Intermediate Hamiltonians for an algebraic well

In the continuum in three dimensions, H = −∇² + V(r) (ħ = 1, mass ½), with V(r) = −4/(1 + r⁴). Bound the lowest level E with ℓ = 0, by splitting off a solvable Coulomb Hamiltonian H₀ and projecting the rest on N functions. Errors, in brackets, are relative to the binding energy.

Bounds are rounded outwards (lower ones down, upper ones up), and the Sturmians' κ and Z in the safe direction. Errors come from the printed numbers.

Write H = H₀ + W with W > 0. By Cauchy–Schwarz, W ≥ Σ|i⟩(B⁻¹)ᵢⱼ⟨j| for any N functions, where Bᵢⱼ = ⟨i|1/W|j⟩. Bazley takes H₀'s lowest eigenstates, so the levels are bounded below by those of an N×N matrix, but capped at the first level of H₀ that is left out. Ritz's upper bound uses ⟨i|W|j⟩ in place of B⁻¹. Integrals and eigenvalues are enclosed in interval arithmetic, and errors are measured from the middle of a validated node count's interval. The tables give that matrix's lowest eigenvalue, the cap, and the resulting bounds.

For ℓ = 0, −0.48937 < E < −0.48936. The base potential −2.5/r leaves W = 2.5/r − 4/(1 + r⁴). H₀'s levels begin −25/16, −25/64 and −25/144, and its first two reduced radial functions are r e^(−5r/4) and (1 − 5r/8)r e^(−5r/8). In the first, ⟨1/W⟩ ≈ 1.496907, whose inverse 0.668044 replaces ⟨W⟩ ≈ 1.22787. For N = 2, with normalized functions, B ≈ [[1.496907, 0.06413259], [0.06413259, 2.028148]] and B⁻¹ ≈ [[0.668950, −0.0211531], [−0.0211531, 0.493730]].
N | matrix's lowest | cap | lower | Ritz
1 | −0.8945 | −25/64 | −0.895 (83%) | −0.334 (32%)
2 | −0.8940 | −25/144 | −0.894 (83%) | −0.368 (25%)
3 | −0.8938 | −25/256 | −0.894 (83%) | −0.371 (24%)
4 | −0.8937 | −1/16 | −0.894 (83%) | −0.373 (24%)
6 | −0.8936 | −25/784 | −0.894 (83%) | −0.373 (24%)

The deeper base −10/r, tuned for N = 6, has the levels −25, −6.25 and −25/9. In its lowest state, ⟨1/W⟩ ≈ 0.0351664, whose inverse 28.4362 replaces ⟨W⟩ ≈ 46.1108. For N = 2, with normalized functions, B ≈ [[0.03516643, −0.01450549], [−0.01450549, 0.1385145]] and B⁻¹ ≈ [[29.7200, 3.11233], [3.11233, 7.54539]].
N | matrix's lowest | cap | lower | Ritz
1 | 3.436 | −6.25 | −6.25 (1180%) | 21.2 (4430%)
2 | −0.5446 | −25/9 | −2.78 (468%) | −0.305 (38%)
3 | −0.5885 | −25/16 | −1.57 (221%) | −0.423 (14%)
4 | −0.5888 | −1 | −1.000 (104%) | −0.427 (13%)
6 | −0.5888 | −25/49 | −0.589 (20%) | −0.427 (13%)
The cap sets the lower bound on E at N = 1, 2, 3 and 4.

Bound Coulomb states are not complete, but the Sturmians Sₙ, which are r e^(−κr) times Laguerre polynomials orthonormal in the weight 1/r, are. With a base −Z/r, they make H₀ + κ² diagonal, with entries 2κ(n + 1) − Z for n = 0, 1, …. Projecting W on Sₙ/r then proves E ≥ −κ² if that diagonal plus B⁻¹ is positive, and no omitted entry is negative. Any Z ≥ 2.3 keeps W positive, and Z is taken about as large as the omitted entries allow. The Ritz column uses its own κ, at which −κ² is its result. For N = 1, κ = 0.799 and Z = 3.18 give the entries −1.582 and 0.016, and B⁻¹ ≈ 1.58297 lifts the first to 0.00097. For N = 2, κ = 0.745 and Z = 4.4 give the entries −2.91, −1.42 and 0.07. Then B ≈ [[0.337298, 0.0518498], [0.0518498, 0.274771]], and the sum [[0.143306, −0.576165], [−0.576165, 2.32812]] has determinant 0.0017.
N | κ | Z | lower | Sturmian Ritz | time
1 | 0.799 | 3.18 | −0.639 (31%) | none found | 70 ms
2 | 0.745 | 4.4 | −0.556 (14%) | −0.436 (11%) | 0.3 s
3 | 0.723 | 5.7 | −0.523 (6.9%) | −0.448 (8.5%) | 0.5 s
4 | 0.711 | 7.1 | −0.506 (3.4%) | −0.450 (8.0%) | 0.6 s
6 | 0.702 | 9.8 | −0.4929 (0.72%) | −0.471 (3.8%) | 1.1 s
From below, two Sturmians beat the best result with six bound states.